The spinless Salpeter equation for a particle of mass 5 in a power plus a logarithm

In the continuum in three dimensions (ħ = c = 1), H = √(p² + 25) + V(r), with V = √r + 15 ln r. Bound the lowest level E for ℓ = 0, 1 and 3. Gaps are relative to the kinetic energy, without the rest mass.

Bounds are rounded outwards (lower ones down, upper ones up). Gaps and other percentages come from the printed numbers.

Two local substitutes for the root give lower bounds. One is Herbst's inequality, which in the sector ℓ is |p| ≥ C/r with C = 2Γ(ℓ/2 + 1)²/Γ(ℓ/2 + ½)². It's applied after √(p² + 25) ≥ s|p| + 5√(1 − s²) for any s in [0, 1]. The other uses that the square root is operator monotone: for any φ(r), 25 + p² ≥ M = 25 + φ′ + (2ℓ + 2)φ/r − φ², so H ≥ V + √M if M ≥ 0. From above, the root lies below each tangent (25 + p² + μ²)/(2μ), which gives a Schrödinger operator, and Ritz's method can take it exactly in momentum space. All bounds are proved in interval arithmetic. Brackets show the gap to the best bound on the other side.

For ℓ = 0, where the kinetic energy is about 12.0 (uncertified):
- With C = 2/π and s = 0.96, V + 0.96C/r ≥ −32.81, with its minimum at r ≈ 0.040, and the mass adds about 1.40, so E ≥ −31.5 (68%).
- φ = 3.8/(0.2 + r) gives M = 25 + 7.6/(r(0.2 + r)) − 18.24/(0.2 + r)² and E ≥ −26.4 (26%), tightest at r ≈ 0.061.
- φ = 2.4/(0.2 + r) + 0.91r/(0.01 + r²) gives M = 25 + 4.8/(r(0.2 + r)) + 2.73/(0.01 + r²) − 8.16/(0.2 + r)² − 4.368r/((0.2 + r)(0.01 + r²)) − 2.6481r²/(0.01 + r²)² and E ≥ −25.2 (16%), tightest at r ≈ 0.036.
- The best φ solves a Klein–Gordon problem: a validated node count shows 25 + p² ≥ max(−24.6 − V, 0)², so E ≥ −24.6 (11%).
- The nonrelativistic tangent μ = 5 adds 5 to the level of p²/10 + V, at most −21.52, so E ≤ −16.5 (68%).
- The tangent μ = 17 adds about 9.24 to the level of p²/34 + V, at most −30.80, so E ≤ −21.5 (26%).
- The radial function e^(−19r) has ⟨V⟩ ≈ −40.45 and ⟨p²⟩ = 361, so Jensen's inequality would put its kinetic term below 19.65. Its momentum density, ∝ p²/(p² + 361)⁴, gives about 17.13, so E ≤ −23.3 (11%).
- Polynomials of 4, 6 and 8 terms times e^(−20r) give E ≤ −23.337, −23.337 and −23.338 (1.5 s).
So −24.6 ≤ E ≤ −23.338, a gap of 11%. The last Ritz step gained under 0.1% of that.

For ℓ = 1, where the kinetic energy is about 11.9 (uncertified):
- With C = π/2 and s = 0.96, V + 0.96C/r ≥ −19.15, with its minimum at r ≈ 0.099, and the mass adds about 1.40, so E ≥ −17.8 (35%).
- φ = 9.5/(0.5 + r) gives M = 25 + 38/(r(0.5 + r)) − 99.75/(0.5 + r)² and E ≥ −14.9 (11%), tightest at r ≈ 0.12.
- φ = 6/(0.5 + r) + 73r e^(−5r) gives M = 25 + 24/(r(0.5 + r)) − 42/(0.5 + r)² + 365e^(−5r) − 365r e^(−5r) − 876r e^(−5r)/(0.5 + r) − 5329r²e^(−10r) and E ≥ −14.25 (5.3%), tightest at r ≈ 0.090.
- The best φ gives E ≥ −13.98 (3.0%).
- The nonrelativistic tangent μ = 5 adds 5 to the level of p²/10 + V, at most −12.448, so E ≤ −7.44 (55%).
- The tangent μ = 17 adds about 9.235 to the level of p²/34 + V, at most −21.761, so E ≤ −12.52 (12%).
- The radial function r e^(−18r) has ⟨V⟩ ≈ −30.798 and ⟨p²⟩ = 324, so Jensen's inequality would put its kinetic term below 18.682. Its momentum density, ∝ p⁴/(p² + 324)⁶, gives about 17.187, so E ≤ −13.61 (3.1%).
- Polynomials of 4, 6 and 8 terms times r e^(−20r) give E ≤ −13.6179, −13.6181 and −13.6181 (1.6 s).
So −13.98 ≤ E ≤ −13.6181, a gap of 3.0%. The last Ritz step gained under 0.1% of that.

For ℓ = 3, where the kinetic energy is about 11.9 (uncertified):
- With C = 9π/8 and s = 0.96, V + 0.96C/r ≥ −6.83, with its minimum at r ≈ 0.22, and the mass adds about 1.40, so E ≥ −5.5 (18%).
- φ = 19/(1 + r) gives M = 25 + 152/(r(1 + r)) − 380/(1 + r)² and E ≥ −3.93 (4.8%), tightest at r ≈ 0.24.
- φ = 19.78/(1 + r) − 13e^(−10r) gives M = 25 + 158.24/(r(1 + r)) − 411.0284/(1 + r)² − 104e^(−10r)/r + 130e^(−10r) + 514.28e^(−10r)/(1 + r) − 169e^(−20r) and E ≥ −3.67 (2.6%), tightest at r ≈ 0.21.
- The best φ gives E ≥ −3.455 (0.79%).
- The nonrelativistic tangent μ = 5 adds 5 to the level of p²/10 + V, at most −2.6151, so E ≤ 2.385 (49%).
- The tangent μ = 17 adds about 9.2353 to the level of p²/34 + V, at most −11.9782, so E ≤ −2.742 (6.0%).
- The radial function r³ e^(−17r) has ⟨V⟩ ≈ −20.27838 and ⟨p²⟩ = 289, so Jensen's inequality would put its kinetic term below 17.7201. Its momentum density, ∝ p⁸/(p² + 289)¹⁰, gives about 16.91942, so E ≤ −3.358 (0.82%).
- Polynomials of 4, 6 and 8 terms times r³ e^(−15r) give E ≤ −3.36047, −3.36143 and −3.36149 (1.7 s).
So −3.455 ≤ E ≤ −3.36149, a gap of 0.79%. The last Ritz step gained under 0.1% of that.

The step from ℓ = 0 to ℓ = 1 is therefore between 9.3 and 11.0.